Electrons at fillings 2/11, 2/7 and 4/9 of a Landau level that is 90% n = 1 and 10% n = 0, with softened Coulomb repulsion

Spin-polarized electrons on the infinite plane are confined to a Landau level that is 90% n = 1 and 10% n = 0, with ν particles per flux quantum. Lengths are in magnetic lengths ℓ, and energies in e²/ℓ. The Coulomb law is softened over a length 2. The pair potential is v(r) = 1/√(r² + 4), with transform v̂(k) = 2π exp(−2k)/k. The level's form factor is F = 1 − (9/20)x, with x = k². We bound ε, the least interaction energy per particle less the uniform mean field, in this projected model.

Bounds are rounded outwards: lower ones and their terms down, and upper ones (the trial states' energies) up. Gaps and percentages come from the printed numbers.

The guiding centres Rⱼ have a structure factor s = ⟨|Σⱼ exp(ik·Rⱼ)|²⟩/N ≥ 0, averaged over angles and without the mean density's peak. Write x = k² and [f] = ∫s f exp(−x/2) dx. A particle has on average aₘ = 2ν − 2(−1)ᵐ + [Lₘ] ≥ 0 partners of relative angular momentum m, with Laguerre's Lₘ(x). The statistics make aₘ = 0 for even m. With U = (1 − (9/20)x)² v̂/(4π), ε = ε₀ + [U]/2, where ε₀ = −½∫U exp(−x/2) dx = −0.174641, rounded down. Since s ≥ 0, any W ≤ U has [W] ≤ [U]. A certificate is a W whose moment the constraints bound from below. Interval arithmetic proves each inequality for all x > 0.

Those are the pair constraints. For three-fermion operators O, ⟨O†O + OO†⟩ ≥ 0 gives matrix conditions on the same unknowns. T2 is for a pair with odd m and a hole with angular momentum j about it, up to some m + j. Its diagonal is aₘ/4 + [ψ] ≥ 1, where ψ = 2(i!/(i + l)!) xˡ Lᵢ⁽ˡ⁾(x)² exp(−x/2), i = min(m, j) and l = |m − j|. T1 is for three particles, up to some total angular momentum, and starts with 3a₁ + a₃ ≥ 16 − 16/(3ν).

ν = 2/11.
W = 0.03434L₀ + 0.02269L₁ + 0.01474L₂ + 0.00879L₃ + 0.00466L₄ + 0.00222L₅ + 0.00084L₆ + 0.00024L₇ = 0.08852 − 0.115x + 0.10891x²/2 − 0.07483x³/6 + 0.03676x⁴/24 − 0.0123x⁵/120 + 0.00252x⁶/720 − 0.00024x⁷/5040 ≤ U

x | 0.5 | 1 | 1.4 | 2 | 4.7 | 7 | 10.7 | 15
U | 0.1033 | 0.0205 | 0.0054 | 0.0002 | 0.0038 | 0.0044 | 0.0032 | 0.0018
W | 0.0432 | 0.0169 | 0.0054 | −0.0020 | 0.0037 | 0.0014 | 0.0030 | −0.0403

So [W] = 0.04128 − 0.17704ν + 0.02269a₁ + 0.00879a₃ + 0.00222a₅ + 0.00024a₇, and ε ≥ −0.17465 + 0.00454 = −0.17011.

ν = 2/7.
W = 0.00378L₀ + 0.00197L₁ + 0.00145L₂ + 0.00069L₃ + 0.00017L₄ − 0.00005L₆ = 0.00801 − 0.00732x + 0.00379x²/2 − 0.00037x³/6 − 0.00058x⁴/24 + 0.0003x⁵/120 − 0.00005x⁶/720 ≤ U

x | 0.5 | 1 | 2.1 | 4 | 7.2 | 10 | 14.7
U | 0.1033 | 0.0205 | 0.0001 | 0.0029 | 0.0044 | 0.0035 | 0.0019
W | 0.0048 | 0.0025 | 0.0001 | 0.0012 | 0.0043 | 0.0015 | 0.0009

So [W] = 0.00538 − 0.01602ν + 0.00197a₁ + 0.00069a₃, and ε ≥ −0.17465 + 0.00040 = −0.17425.

ν = 4/9.
W = 0.00623L₀ + 0.00345L₁ + 0.00225L₂ + 0.00115L₃ + 0.00032L₄ − 0.00007L₆ = 0.01333 − 0.01226x + 0.00657x²/2 − 0.00103x³/6 − 0.00073x⁴/24 + 0.00042x⁵/120 − 0.00007x⁶/720 ≤ U

x | 0.5 | 1 | 2 | 4 | 6.3 | 10 | 15.7
U | 0.1033 | 0.0205 | 0.0002 | 0.0029 | 0.0044 | 0.0035 | 0.0017
W | 0.0080 | 0.0042 | 0.0002 | 0.0013 | 0.0043 | −0.0038 | 0.0008

So [W] ≥ 0.00101 + 0.00115(3a₁ + a₃ − 4), and ε ≥ −0.17465 + 0.00050 = −0.17415.

Upper bounds come from Hartree–Fock states. Uniform occupation gives νε₀, and each density wave adds its direct energy less its exchange.

State | ν = 2/11 | ν = 2/7 | ν = 4/9
uniform occupation | −0.0317 | −0.0498 | −0.0776
stripes | −0.1428 (period 6.2) | −0.1526 (period 5.6) | −0.1599 (period 5.3)
triangular Wigner crystal | −0.1615 | −0.1637 | −0.1638
triangular crystal of 2-particle bubbles | −0.1411 | −0.1587 | −0.1644
triangular crystal of 3-particle bubbles | – | −0.1444 | −0.1617

Optimized lower bounds follow, first from the pair constraints up to a given m, and last with one group of them left out.

Constraints | ν = 2/11 | ν = 2/7 | ν = 4/9 | Time
s ≥ 0 alone | −0.1747 | −0.1747 | −0.1747 | –
m ≤ 1 | −0.1747 | −0.1747 | −0.1747 | 0.04 s
m ≤ 3 | −0.1730 | −0.1744 | −0.1746 | 0.04 s
m ≤ 5 | −0.1709 | −0.1743 | −0.1746 | 0.06 s
m ≤ 7 | −0.1701 | −0.1743 | −0.1746 | 0.06 s
m ≤ 11 | −0.1700 | −0.1742 | −0.1745 | 0.1 s
m ≤ 15 | −0.1700 | −0.1742 | −0.1745 | 0.1 s
m ≤ 19 | −0.1699 | −0.1742 | −0.1745 | 0.1 s
pairs and T1 to 15 | −0.1699 | −0.1742 | −0.1741 | 0.2 s
pairs and T2 to 4 | −0.1699 | −0.1742 | −0.1744 | 0.1 s
pairs and T2 to 10 | −0.1698 | −0.1735 | −0.1739 | 0.3 s
pairs and T1 to 15 and T2 to 16 | −0.1696 | −0.1726 | −0.1732 | 1.3 s
m ≤ 19 without the statistics' zeros | −0.1699 | −0.1743 | −0.1745 | –
m ≤ 19 without aₘ ≥ 0 | −0.1744 | −0.1745 | −0.1745 | –

With gaps relative to the best trial state's gain over uniform occupation:
At ν = 2/11, −0.1696 ≤ ε ≤ −0.1615 (6.2%); T1 and T2 close 3.6% of the gap that pairs leave.
At ν = 2/7, −0.1726 ≤ ε ≤ −0.1637 (7.8%); T1 and T2 close 15% of the gap that pairs leave.
At ν = 4/9, −0.1732 ≤ ε ≤ −0.1644 (10%); T1 and T2 close 13% of the gap that pairs leave.

The first amplitudes at the relaxations' optima are uncertified, and 0 means under 0.0005. They're left out for ν = 4/9.

m | 1 | 3 | 5 | 7
pseudopotential Vₘ | 0.290 | 0.237 | 0.201 | 0.176
ν = 2/11: aₘ with pair constraints | 0 | 0 | 0 | 0
with T1 and T2 | 0 | 0 | 0 | 0.59
in the best trial state | 0.01 | 0.09 | 0.46 | 1.09
ν = 2/7: aₘ with pair constraints | 0 | 0 | 2.73 | 3.58
with T1 and T2 | 0 | 0.83 | 1.82 | 0.61
in the best trial state | 0.13 | 0.89 | 1.81 | 1.74